Free energy of the Ashkin–Teller model on the square lattice

The infinite square lattice has a site at each integer (x,y). Bonds join sites that differ by (1,0) or (0,1). Each site has an arrow at 0, 1, 2 or 3 right angles. δᵢⱼ is 1 for parallel arrows, oᵢⱼ is 1 for opposite ones, and both are otherwise 0. The Boltzmann weight has a factor (3/4)^δᵢⱼ · 3^oᵢⱼ for each bond. Z sums these weights on a box of N sites with free boundaries. Bound p = lim (ln Z)/N, which is −βf per site.

Bounds are rounded outwards (lower ones down, upper ones up). Gaps and percentages come from the printed numbers.

Label sublattices by x + y mod 2, and give the states 0, 1, 2, 3 independent probabilities (1/195, 1/65, 188/195, 1/65) on sublattice 0; (188/195, 1/65, 1/195, 1/65) on sublattice 1. By Gibbs–Bogoliubov, p is at least any state's entropy plus its mean log weight, here 0.1907 + 0.0207 ln(3/4) + 1.8600 ln 3, so p ≥ 2.2281.

Order the sites by y, then x, and write the weight as a product of one factor W per site, which depends on that site and on a few earlier ones, its shield. Summing over the last site turns its W into a number R(shield), and so on backwards, so each site multiplies Z by between min R and max R. Moving a positive factor from some sites in one W to their translates in another leaves p unchanged, and can make R more even. Site 0 is the origin, and its shield is the first k of 1, 2, … = (−1,0), (0,−1), (1,−1), (2,−1), (3,−1), (−2,0), (4,−1), (−3,0). Shield states are listed up to rotations and reflections of all the spins together.

With nothing moved, only the sites that interact with site 0 matter.
W = (3/4)^(δ₀₁ + δ₀₂) · 3^(o₀₁ + o₀₂), so R(00) = 9/16 + 2 + 9 = 185/16, R(01) = 2×3/4 + 2×3 = 15/2, R(02) = 2×9/4 + 2 = 13/2.
Hence 13/2 ≤ e^p ≤ 185/16, and 1.871 ≤ p ≤ 2.448.

At k = 3, move factors from 1,2 to 0,3 and 2,3 to 1,0.
W = (3/4)^(δ₀₁ + δ₀₂) · 3^(o₀₁ + o₀₂) · (3/2)^(δ₀₃ − δ₁₂) · (4/5)^(−o₀₁ + o₀₃ − o₁₂ + o₂₃), so R(000) = 379/48, R(001) = 1129/120, R(002) = 6/25 + 2×8/15 + 9 = 773/75, R(010) = 63/8, R(011) = 321/40, R(012) = 399/40, R(013) = 192/25, R(020) = 27/8 + 2 + 9/4 = 61/8, R(021) = 589/64, R(022) = 1283/128.
Hence 61/8 ≤ e^p ≤ 773/75, and 2.031 ≤ p ≤ 2.333.

At k = 4, move factors from 1,2 to 0,3; 1,3 to 0,4 and 2,3 to 1,0.
W = (3/4)^(δ₀₁ + δ₀₂) · 3^(o₀₁ + o₀₂) · (5/3)^(δ₀₃ − δ₁₂) · (11/12)^(δ₀₄ − δ₁₃) · (10/11)^(o₀₃ − o₁₂) · (6/5)^(o₀₄ − o₁₃) · (5/4)^(o₀₁ − o₂₃). The 36 sums run from R(0022) = 0.245 + 2×0.400 + 6.875 = 7.920 to R(0020) = 0.188 + 2×0.400 + 9.000 = 9.988.
Hence, rounding outwards, 7.920 ≤ e^p ≤ 9.988, and 2.069 ≤ p ≤ 2.302.

Next, arbitrary moved factors are optimized for each side separately, the lower one by a local search. The upper bound is then the Markov entropy decomposition, which replaces the entropy per site by that of a site given its shield. Gaps are relative to Δ = p − 1.7918, the gain over uniformly random states, which is 0.448 at the midpoint of the best bounds.
k | shield states | p ≥ | p ≤ | gap/Δ | time
2 | 3 | 1.871 | 2.448 | 129% | 0.07 s
3 | 10 | 2.050 | 2.328 | 62% | 0.08 s
4 | 36 | 2.118 | 2.281 | 36% | 0.1 s
5 | 136 | 2.137 | 2.275 | 31% | 0.2 s
6 | 528 | 2.153 | 2.261 | 24% | 0.4 s
7 | 2,080 | 2.164 | 2.255 | 20% | 2 s
8 | 8,256 | 2.168 | 2.252 | 19% | 26 s

Adding (1,−1) at k = 3 divides the gap by 2.1, while adding (−3,0) at k = 8 removes 7.7% of it. No lower bound in the table beats the product state's, so the result is 2.2281 ≤ p ≤ 2.252. The Bethe approximation, 2.2370, is not excluded by the bounds. At k = 6, the upper bound is 2.448 with nothing moved, no better with one-site factors, 2.266 with pairs, 2.262 with triples and 2.261 with four-site factors, as with all factors.

The local distribution that attains the k = 8 upper bound has, uncertified, ⟨δᵢⱼ⟩ = 0.028 and ⟨oᵢⱼ⟩ = 0.845, against 0.010 and 0.930 in the product state. With the weight 3^(oᵢⱼ) changed to w^(oᵢⱼ), the bounds on p are these.
w | product state ≥ | k = 6 ≥ | k = 6 ≤
3/2 | 1.445 | 1.50921 | 1.51005
2 | 1.589 | 1.7381 | 1.7466
5/2 | 1.901 | 1.951 | 1.991
3 | 2.228 | 2.153 | 2.261
4 | 2.781 | 2.525 | 2.788
5 | 3.222 | 2.858 | 3.224
8 | 4.159 | 3.627 | 4.160